Second-order bounds on the C12–C13 π bond order in triphenylene

Triphenylene, C₁₈H₁₂, has the SMILES c1ccc2c(c1)c1ccccc1c1ccccc21, whose order numbers its heavy atoms. It is held planar, with these (y, z) in Å and their images under y → −y: C1 (0.70, 3.70), C3 (−1.38, 2.50), C4 (−0.71, 1.26), C7 (1.44, −0.01), C8 (2.86, −0.05), C9 (3.56, −1.25), C10 (2.86, −2.46), C11 (1.47, −2.45), C12 (0.73, −1.24). Hydrogens lie on the outer bisectors, with C–H = 1.09 Å. Ĥ is the Coulomb Hamiltonian of 4 of its 18 valence π electrons (116 electrons in all are frozen) in 11 orbitals: π₈² π₉² of Hartree–Fock (RHF) in 6-31G, and the 9 virtual π combinations closest to the STO-3G space. Its rounded integrals define a finite-basis problem, not the continuum one. Energies are in Eh, with totals counted from E(RHF) = −688.417 Eh. The Fock levels are π₈ −0.284 (12% each on C16 and C9), π₉ −0.283 (13% each on C4 and C5), π₁₀ 0.163, π₁₁ 0.163, π₁₂ 0.205, π₁₃ 0.274 (12% each on C17 and C8), π₁₄ 0.276 (14% each on C3 and C6), π₁₅ 0.298, π₁₆ 0.437 (11% each on C16 and C9), π₁₇ 0.440 (13% each on C1 and C2) and π₁₈ 0.535 (11% each on C4 and C5). Percentages are uncertified weights of orbitals on atoms and, below, of vectors in excitations i → a of the RHF determinant (only the largest are listed).

ψ is the lowest of 620 ¹A₁ states (in C₂v), and A is the C12–C13 π bond order, ½(u†v + v†u) summed over spin, for their atomic p_x orbitals u and v. Operators are projected on these states. Atomic orbitals are the valence STO-3G functions, projected on all valence π orbitals, inactive ones included, and Löwdin-orthogonalized. Enclose ⟨A⟩ in ψ with a width quadratic in the error of the trial states φ: the normalized Møller–Plesset wavefunctions through a given order. A sharp floor under the second level may be used. Bounds are rounded outwards. Widths are taken from the printed bounds; other table entries, intermediate steps and diagnostics use unrounded values.

As exceptions, shares of the width and ratios quoted in the text come from the printed numbers. The bound s on the sine of φ's angle to ψ is rounded up.

The one-electron matrix of A has the rounded eigenvalues −0.449, 0 (×9), 0.189, and the frozen electrons add 0.520. Filling the unrounded ones from either end with 2 pairs gives A₋ = −0.38 ≤ A ≤ A₊ = 0.9. The second ¹A₁ level (48% π₈ → π₁₀), rounded down, is β = 0.246. A verified Cholesky factorization of Ĥ − β plus a rank-one term proves that only ψ lies below it (this step needs the whole matrix, and is not timed below). Let E and a be the means in φ, r = (Ĥ − E)φ, σ = ‖r‖ and f = (A − a)φ. By Temple and Eckart, the sine of φ's angle to ψ is at most s = σ/√(σ² + (β − E)²).

For x ⊥ φ, subtracting [Ĥ, |x⟩⟨φ| − |φ⟩⟨x|] from A leaves ⟨A⟩ unchanged since ψ is an eigenstate (the hypervirial theorem). In φ, the mean becomes a′ = a − 2⟨r, x⟩ and the spread ρ = ‖f − Kx‖, where K is Ĥ − E projected off φ. Splitting ψ along and across φ then puts ⟨A⟩ between a′ ∓ 2sρ + s²(A∓ − a′ ∓ 2σ‖x‖), and solving Kx ≈ f removes the term linear in s.

Order 2 has E = −0.0171 and σ = 0.008347, so s = 0.008347/√(0.008347² + 0.2631²) ≈ 0.0318. It has a = 0.36286, ‖f‖ = 0.2838 and ⟨r, f⟩ = −0.000117. On f, K has mean 0.46400 and root mean square 0.48898, so the best multiple is x = (0.46400/0.48898²) f = 1.94 f, with ρ = 0.2838×√(1 − (0.46400/0.48898)²) ≈ 0.0895. With x minimizing ρ among m vectors f, Kf, …:
m | ms | ρ | ‖x‖ | a′ | 2sρ | lower | upper
0 | – | 0.284 | 0 | 0.36286 | 0.0180 | 0.344 | 0.382
1 | 1 | 0.0895 | 0.551 | 0.36331 | 0.00568 | 0.356 | 0.370
2 | 4 | 0.0410 | 0.654 | 0.36359 | 0.00260 | 0.3602 | 0.3668
4 | 7 | 0.0116 | 0.704 | 0.36381 | 0.000734 | 0.3623 | 0.3651
8 | 11 | 0.000687 | 0.713 | 0.36385 | 4.35×10⁻⁵ | 0.3630 | 0.3645
16 | 16 | 2.46×10⁻⁶ | 0.713 | 0.36385 | 1.56×10⁻⁷ | 0.3630 | 0.3645

At m = 8 the bounds are 0.36385 − 4.35×10⁻⁵ − 0.00101×(0.744 + 0.012) and 0.36385 + 4.35×10⁻⁵ + 0.00101×(0.536 + 0.012). The two terms in ρ are then 5.8% of the width, against 95% at m = 0. The last x is 24% π₈ → π₁₃, 20% π₉ → π₁₁ and 18% π₈ → π₁₀, and its largest contributions to a′ − a are 0.00028 (π₈ π₉ → π₁₀ π₁₁), 0.00026 (π₈² → π₁₁²) and 0.00025 (π₉ → π₁₁).

Diagonalization gives 0.363874, from which these errors are counted. Each row uses the first m within 15% of its best width, and the last column divides its width by 0.00352, the distance from RHF's 0.36035 to the uncertified true 0.36387 (A₋ or A₊ marks a bound no better than that):
φ | dimension | σ | s | error of a | of the last a′ | width at m = 0 | m used | lower | upper | relative width
RHF | 1 | 0.126 | 0.456 | −0.0035 | −0.0013 | 0.80 | 4 | 0.15 | 0.53 | 110
order 1 | 100 | 0.0299 | 0.114 | −0.0025 | −0.00013 | 0.16 | 8 | 0.353 | 0.372 | 5.4
order 2 | 620 | 0.00835 | 0.0318 | −0.0010 | −2.2×10⁻⁵ | 0.038 | 8 | 0.3630 | 0.3645 | 0.43
order 3 | 620 | 0.00293 | 0.0112 | −0.00057 | −4.0×10⁻⁶ | 0.014 | 16 | 0.36377 | 0.36394 | 0.048
order 4 | 620 | 0.00112 | 0.00424 | −0.00030 | −7.7×10⁻⁷ | 0.0049 | 16 | 0.363860 | 0.363884 | 0.0068

From order 1 to order 4, s falls 27-fold, the plain width 33-fold and the corrected one 790-fold. The RHF value, 0.3603492, is first excluded by order 2, and order 4 proves that correlation in this space raises ⟨A⟩ by 0.003510 to 0.003535. Of the uncertified shift, 0.00352, changes of occupation (chiefly π₈ −0.020, π₉ −0.020, π₁₀ +0.012, π₁₁ +0.012 and π₁₅ +0.004) supply 0.00196. The other 0.00156 is off-diagonal, A_pq times the density matrix, with its largest terms from π₈–π₁₀ (2×0.0568×0.00674 ≈ 0.00077), π₉–π₁₁ (2×0.0557×0.00687 ≈ 0.00077) and π₈–π₁₃ (2×0.106×0.00213 ≈ 0.00045).